Delsarte–Yudin bounds for 81 particles on the sphere S³ with the dome-shaped repulsion max(0, 1 − (r/1.1)²)²

N = 81 classical particles lie on the unit sphere in ℝ⁴, and r is the chord between two. The energy E sums max(0, 1 − (r/1.1)²)² over all 3240 pairs, and E₀ is its minimum. Particles may coincide.

Bounds are rounded outwards (lower ones down, upper ones up). Gaps and the slack on the trial come from the printed bounds.

Write max(0, 1 − (r/1.1)²)² as f(t), with t = x·y = 1 − r²/2. The zonal polynomials of S³ are P₁ = t, P₂ = (4t² − 1)/3, P₃ = 2t³ − t, P₄ = (16t⁴ − 12t² + 1)/5, P₅ = (16t⁵ − 16t³ + 3t)/3, … By the addition theorem, each structure factor S_k = 1 + (2/81) Σ_pairs P_k(t) is a sum of squares. For h = Σ c_k P_k,
E = 3280.5 c₀ − 40.5 h(1) + Σ_pairs (f − h) + 40.5 Σ_(k≥1) c_k S_k,
so E₀ ≥ 3280.5 c₀ − 40.5 h(1) if h ≤ f and c₁, c₂, … ≥ 0. Numerically f = 0.0612 + 0.196 P₁ + 0.300 P₂ + 0.293 P₃ + 0.181 P₄ + 0.0410 P₅ − 0.0444 P₆ − 0.0490 P₇ − 0.00822 P₈ + … The negative P₆ term rules out h = f.

Linear programs find h, and interval arithmetic proves h ≤ f. The dual optimum (uncertified) gives a particle w partners at each contact point t, and its first negative S_k shows the least degree worth trying next. Up to degree 2 nothing beats h = 0 noticeably.
degree | t (w) with w ≥ 0.01 | f(t) | lower bound | next S_k ≤ −0.002 (k ≤ 20) | seconds
3 | −0.51 (39.4), 0.471 (40.6) | 0, 0.016 | 25 | S₄ = −14 | 0.07
4 | −1 (5.2), −0.321 (41.9), 0.52 (31.8), 1 (1.1) | 0, 0, 0.043, 1 | 100.9 | S₅ = −11 | 0.05
5 | −0.849 (9.4), −0.297 (35.3), 0.456 (32.7), 1 (2.6) | 0, 0, 0.01, 1 | 117.4 | S₈ = −3.8 | 0.08
8 | −1 (1.6), −0.771 (9.4), −0.282 (33.9), 0.457 (32.5), 1 (2.6) | 0, 0, 0, 0.011, 1 | 117.9 | S₉ = −3.5 | 0.06
11 | −0.922 (5.4), −0.545 (12.4), −0.245 (27.1), 0.454 (32.5), 1 (2.6) | 0, 0, 0, 0.01, 1 | 118.6 | – | 0.07

The best of 300 descents puts the particles on 23 sites, to within r = 0.02: 12 sites holding 4 and 11 sites holding 3. Between sites t runs from −1 to 0.652. Its S_k start 0.023, 0.015, 0.052, 0.11, 0.60, 11, 5.6, 1.4. Its verified energy gives 118.6 ≤ E₀ ≤ 128.8. Random positions average 198.2, so the correlation energy (the amount that the upper bound saves) is 69.4. Relative to the correlation energy, the gap is 150% at degree 3, 40% at 4, 16% at 5, 16% at 8 and 15% at 11.

A short certificate is exactly
h = 0.0479 + 0.168 P₁ + 0.274 P₂ + 0.278 P₃ + 0.176 P₄ + 0.056 P₅,
with h ≤ f proved on 13 subintervals. It has h(1) = 0.9999 against f(1) = 1, so E₀ ≥ 116.6. Its slack on the trial is 12.2. From unrounded values, the S_k supply 25.0% of that, including S₃ (4.9%), S₄ (6.3%) and S₅ (11.2%). The table shares out the rest, assigning the trial's pairs to the nearest local minimum of f − h.
t | P₁, P₂, P₃, P₄, P₅ | f | h | pairs | share of slack
−0.864 | −0.864, 0.662, −0.426, 0.192, 0.008 | 0 | −0.0001 | 295 | 3.0%
−0.293 | −0.293, −0.219, 0.243, 0.018, −0.17 | 0 | −0.0003 | 1526 | 23.2%
0.456 | 0.456, −0.056, −0.266, −0.161, 0.055 | 0.0102 | 0.0099 | 1314 | 48.7%
1 | 1, 1, 1, 1, 1 | 1.0000 | 0.9999 | 105 | 0.1%

The same h gives E₀ ≥ 0.02395N² − 0.49995N for every N.
N | lower | trial's sites × occupancy | upper
79 | 109.9 | 7×4 + 17×3 | 121.9
80 | 113.2 | 8×4 + 16×3 | 125.5
81 | 116.6 | 12×4 + 11×3 | 128.8
82 | 120.0 | 10×4 + 14×3 | 132.9
83 | 123.4 | 14×4 + 9×3 | 136.2

Must particles come close? If all pairs have r ≥ r₀, h ≤ f is only needed there, and degree 20 gives E ≥ 119.5 for r₀ = 0.1, E ≥ 124.5 for r₀ = 0.2 and E ≥ 134.6 for r₀ = 0.3. The last exceeds the upper bound, so every ground state has a pair with r < 0.3.